Temple and Schur bounds for Cu₃Ni₂ as a 5-site fragment of the triangular lattice

Sites 1, 2, 5 are Cu²⁺ (s = 1/2); sites 3, 4 are Ni²⁺ (s = 1). H = Σ J Sᵢ·Sⱼ over 5 bonds (model values, cm⁻¹):
J = 80 on 1–4, 4–5
J = 60 on 1–3, 2–3
J = −4 on 3–4
Bound E(S), the lowest energy of total spin S, and find the ground state's spin.

Bounds are rounded outwards (lower ones down, upper ones up), and the squared elements w and the terms of Schur's sum are rounded up. Errors and differences come from the printed numbers.

With S(…) summing spins, H is H₀ = 80 S(1,5)·S₄ + 60 S₂·S₃ plus V = 60 S₁·S₃ − 4 S₃·S₄. If S(1,5), S(1,4,5) and S(2,3) have spins a, b and c, H₀ has Kambe's levels ε = −40 a(a+1) + 40 b(b+1) + 30 c(c+1) − 162.5. Piece by piece,
  60 S₁·S₃ ≥ −60×(1/2)×(1 + 1) = −60
  −4 S₃·S₄ ≥ −4×1×1 = −4
So V ≥ −60 − 4 = −64.

By Weyl, a sector's nth level is at least its nth ε − 64; ρ is this bound for n = 2. Its first Kambe state has ⟨H⟩ = η ≥ E, where each bond of V adds J × projection factors × the dot product of the groups it joins. V's squared elements w to other states follow from 6j symbols, and only nonzero ones are listed. Temple gives E ≥ η − Σw/(ρ − η) if η < ρ. The Schur complement gives E ≥ L if L < ρ and Σ w/(ε − 64 − L) ≤ η − L.

S = 1/2, 6 multiplets: (a, b, c) = (1, 0, 1/2) at ε = −220, (1, 1, 1/2) at −140, (0, 1, 1/2) at −60, (1, 1, 3/2) at −50, …
  η = −220 + 0 + 0 = −220, and ρ = −204.
  To (1, 1, 1/2) at −140: w = (60 + 2×4)²×2/9 < 1028
  To (0, 1, 1/2) at −60: w = 60²×1/9 = 400
  To (1, 1, 3/2) at −50: w = (60 + 2×4)²×1/9 < 513.8
  To (0, 1, 3/2) at 30: w = 60²×1/18 = 200
  Temple: E ≥ −220 − 2141.8/16 ≥ −353.9, worse than Weyl's −284.
  Schur: L = −250.2 works, as 1028/46.2 + 400/126.2 + 513.8/136.2 + 200/216.2 ≤ 22.26 + 3.17 + 3.78 + 0.93 = 30.14 ≤ 30.2.

S = 3/2, 7 multiplets: (a, b, c) = (1, 1, 1/2) at ε = −140, (1, 0, 3/2) at −130, (0, 1, 1/2) at −60, (1, 1, 3/2) at −50, …
  η = −140 + 60×(1/4)×(4/3)×(1/2) − 4×(4/3)×(1/2)×(1/2) = −394/3, between −131.34 and −131.33, and ρ = −194.
  To (1, 0, 3/2) at −130: w = (60 + 2×4)²×1/18 < 256.9
  To (0, 1, 1/2) at −60: w = 60²×1/18 = 200
  To (1, 1, 3/2) at −50: w = (60 − 2×4)²×5/144 < 93.89
  To (1, 2, 1/2) at 20: w = (60 + 2×4)²×5/36 < 642.3
  To (0, 1, 3/2) at 30: w = 60²×5/72 = 250
  To (1, 2, 3/2) at 110: w = (60 + 2×4)²×5/144 < 160.6
  Temple fails, as η ≥ ρ.
  Schur: L = −198.6 works, as 256.9/4.6 + 200/74.6 + 93.89/84.6 + 642.3/154.6 + 250/164.6 + 160.6/244.6 ≤ 55.85 + 2.69 + 1.11 + 4.16 + 1.52 + 0.66 = 65.99 ≤ 67.26.

Diagonalization certifies −240.5360 ≤ E(1/2) ≤ −240.5359. Errors from that upper end, relative to η − E ≈ −220 + 240.5359 = 20.5359, with Schur and Ritz keeping the lowest Kambe states exactly:
  Weyl: ≥ −284 (212%)
  Temple: ≥ −353.9 (552%)
  1 state: ≥ −250.2 (47%), ≤ −220 (100%)
  2 states: ≥ −244.0 (17%), ≤ −233.4 (35%)
  3 states: ≥ −240.89 (1.7%), ≤ −238.2 (11%)
  5 states: ≥ −240.5411 (0.025%), ≤ −240.478 (0.28%)
Second-order perturbation theory, −220 − 1028/80 − 400/160 − 513.8/170 − 200/250 ≈ −239.2, is too high by 6.5% of η − E.

For other spins Weyl gives E(5/2) ≥ −114 from (1, 1, 3/2), E(7/2) ≥ 46 from (1, 2, 3/2). So S = 1/2 is lowest, by between −198.6 + 240.5359 = 41.9359 and −131.33 + 240.536 = 109.206 cm⁻¹.